Ground-state bootstrap of a Kerr oscillator with two- and three-photon driving

A bosonic mode a has, with no cut-off on the number of quanta,
  H = 0.25a†³a³ − a†²a² − 6a†a + 3(a†² + a²) + (a†³ + a³) − 0.1(a†³a + a†a³).
Bound its lowest eigenvalue E₀ on both sides.

Bounds, including derived ones, are rounded outwards (lower ones down, upper ones up). Widths and growth factors come from the printed numbers, and keep two significant digits.

Means are taken in a ground state, averaged over complex conjugation, so they are real. The equation of motion is
  [a, H] = 0.75a†²a³ − 0.3a†²a − 2a†a² − 0.1a³ + 3a†² + 6a† − 6a
For y(m, n) = ⟨a†ᵐaⁿ⟩, stationarity is the recursion
  0.75(m − n) y(m + 2, n + 2) − 0.1(m − 3n) y(m + 2, n) + 0.25(m − n)(3m + 3n − 11) y(m + 1, n + 1) − 0.1(3m − n) y(m, n + 2) − 3n y(m + 2, n − 1) + 3m y(m − 1, n + 2) + 0.3n(n − 21) y(m + 1, n − 1) + 0.25(m − n)(m² + mn + n² − 7m − 7n − 18) y(m, n) − 0.3m(m − 21) y(m − 1, n + 1) − 3n(n − 1) y(m + 1, n − 2) + 3m(m − 1) y(m − 2, n + 1) + 0.1n(n − 1)(n − 32) y(m, n − 2) − 0.1m(m − 1)(m − 32) y(m − 2, n) − n(n − 2)(n − 1) y(m, n − 3) + m(m − 2)(m − 1) y(m − 3, n) = 0
Some of its first cases, as ⟨[O, H]⟩ = 0, are
  O = a: 0.75⟨a†²a³⟩ − 0.1⟨a³⟩ − 2.3⟨a†a²⟩ + 3⟨a²⟩ = 0
  O = a²: 1.5⟨a†²a⁴⟩ − 0.2⟨a⁴⟩ − 2.5⟨a†a³⟩ − 0.6⟨a†²a²⟩ + 6⟨a†a²⟩ − 14⟨a²⟩ + 11.4⟨a†a⟩ + 6⟨a⟩ + 6 = 0
  O = a†a²: 0.75⟨a†³a⁴⟩ + 0.1⟨a†a⁴⟩ − ⟨a†²a³⟩ − 3⟨a⁴⟩ + 6⟨a†a³⟩ − 6⟨a³⟩ + 3.4⟨a†a²⟩ + 6⟨a²⟩ + 6⟨a⟩ = 0
  O = a³: 2.25⟨a†²a⁵⟩ − 0.3⟨a⁵⟩ − 1.5⟨a†a⁴⟩ − 0.9⟨a†²a³⟩ + 9⟨a†²a²⟩ − 22.5⟨a³⟩ + 16.2⟨a†a²⟩ + 18⟨a†a⟩ + 17.4⟨a⟩ + 6 = 0
No operator lowers the ground energy, so ⟨O†[H, O]⟩ ≥ 0:
  O = a: −0.75⟨a†³a³⟩ + 0.4⟨a†a³⟩ + 2⟨a†²a²⟩ − 3⟨a³⟩ − 6⟨a²⟩ + 6⟨a†a⟩ ≥ 0
  O = a†: 0.75⟨a†³a³⟩ − 0.4⟨a†a³⟩ + 0.25⟨a†²a²⟩ + 3⟨a³⟩ + 5.4⟨a²⟩ − 10⟨a†a⟩ − 6 ≥ 0
  O = a†a: 0.4⟨a†a³⟩ − 9⟨a³⟩ − 12⟨a²⟩ ≥ 0
  O = a²: −1.5⟨a†⁴a⁴⟩ + 0.8⟨a†²a⁴⟩ + 2.5⟨a†³a³⟩ − 6⟨a†a⁴⟩ − 11.4⟨a†a³⟩ + 14⟨a†²a²⟩ − 6⟨a³⟩ − 6⟨a²⟩ ≥ 0
  O = a†²: 1.5⟨a†⁴a⁴⟩ − 0.8⟨a†²a⁴⟩ + 9.5⟨a†³a³⟩ + 6⟨a†a⁴⟩ + 7.4⟨a†a³⟩ − 11⟨a†²a²⟩ + 18⟨a³⟩ + 25.2⟨a²⟩ − 71⟨a†a⟩ − 28 ≥ 0

For a short certificate, H equals −73 + v†Gv, where the positive pivots of G's Gaussian elimination show that it is a sum of squares:
  v = (a†a², a†²a, a², a†a, a, a†, 1), G = [0.18233, 0, 0.2705, −0.4076, −0.9849, 0.6563, 3.096; 0, 0.06767, 0, 0.1371, −0.1226, −0.5795, −0.7569; 0.2705, 0, 0.41679, −0.6337, −1.462, 1, 4.834; −0.4076, 0.1371, −0.6337, 1.259, 1.9513, −2.695, −9.004; −0.9849, −0.1226, −1.462, 1.9513, 5.55266, −2.4903, −15.36; 0.6563, −0.5795, 1, −2.695, −2.4903, 7.379, 18.055; 3.096, −0.7569, 4.834, −9.004, −15.36, 18.055, 65.621], pivots ≈ 0.18, 0.068, 0.015, 0.016, 0.0095, 0.0050, 0.19
So E₀ ≥ −73.

By themselves, squares O†O with O above degree 3 add nothing, since their leading terms can't cancel. They count in the rows that impose both ⟨O†O⟩ ≥ 0 and ⟨O†[H, O]⟩ ≥ 0. The table has the least and greatest ⟨H⟩ that the constraints allow, for all O up to a degree, from exactly checked semidefinite duals. The width between them is relative to 4.31, the best upper bound's gain over the best coherent state, whose energy is about −65.601.

constraints | free moments | lower | upper | width | seconds
squares only | 15 | −70.54 | none | — | 0.02
both, degree 3 | 18 | −70.52 | −17.83 | 12 | 0.06
both, degree 4 | 23 | −69.943 | −30.64 | 9.1 | 0.1
both, degree 5 | 28 | −69.90802 | −69.60 | 0.071 | 0.2
both, degree 6 | 33 | −69.907582 | −69.888 | 0.0045 | 0.5
both, degree 7 | 38 | −69.90750404 | −69.9031 | 0.0010 | 0.9
both, degree 8 | 43 | −69.90750404 | −69.9033 | 9.8×10⁻⁴ | 2
both, degree 9 | 48 | −69.90750404 | −69.90750403 | 2.3×10⁻⁹ | 4

A trial state with 70 oscillator states gives E₀ ≤ −69.90750403. With constraints left out at degree 6, each bound's distance from the opposite end of the best interval, [−69.90750404, −69.90750403], grows by the factor in brackets:

restriction | lower | upper
O above degree 3 only annihilates | −70.006 (×1300) | −23.37 (×2400)
O above degree 3 has at most one creation operator | −69.934 (×340) | −48.12 (×1100)
⟨O†[H, O]⟩ ≥ 0 only to degree 5, stationarity kept | −69.90763 (×1.6) | −69.808 (×5.1)
⟨O†O⟩ only to degree 5 | −69.90770 (×2.5) | −69.815 (×4.7)

With ⟨H⟩ at most the trial state's energy, the constraints bound other means, beside uncertified values.

mean of | certified at degree 6 | an optimum with squares only
a†a | [6.55070, 6.55087] | 6.60
a†²a² | [39.7488, 39.7509] | 40.09
a† + a | [1.76248, 1.76259] | 1.79
a†² + a² | [−9.15548, −9.15522] | −9.03

The best coherent state, rounded to a = 0.9 − 2.3i, gives E₀ ≤ −65.587. The ratio ⟨a†²a²⟩/⟨a†a⟩² is in [0.9262, 0.9264], so the number distribution is narrower than Poisson's.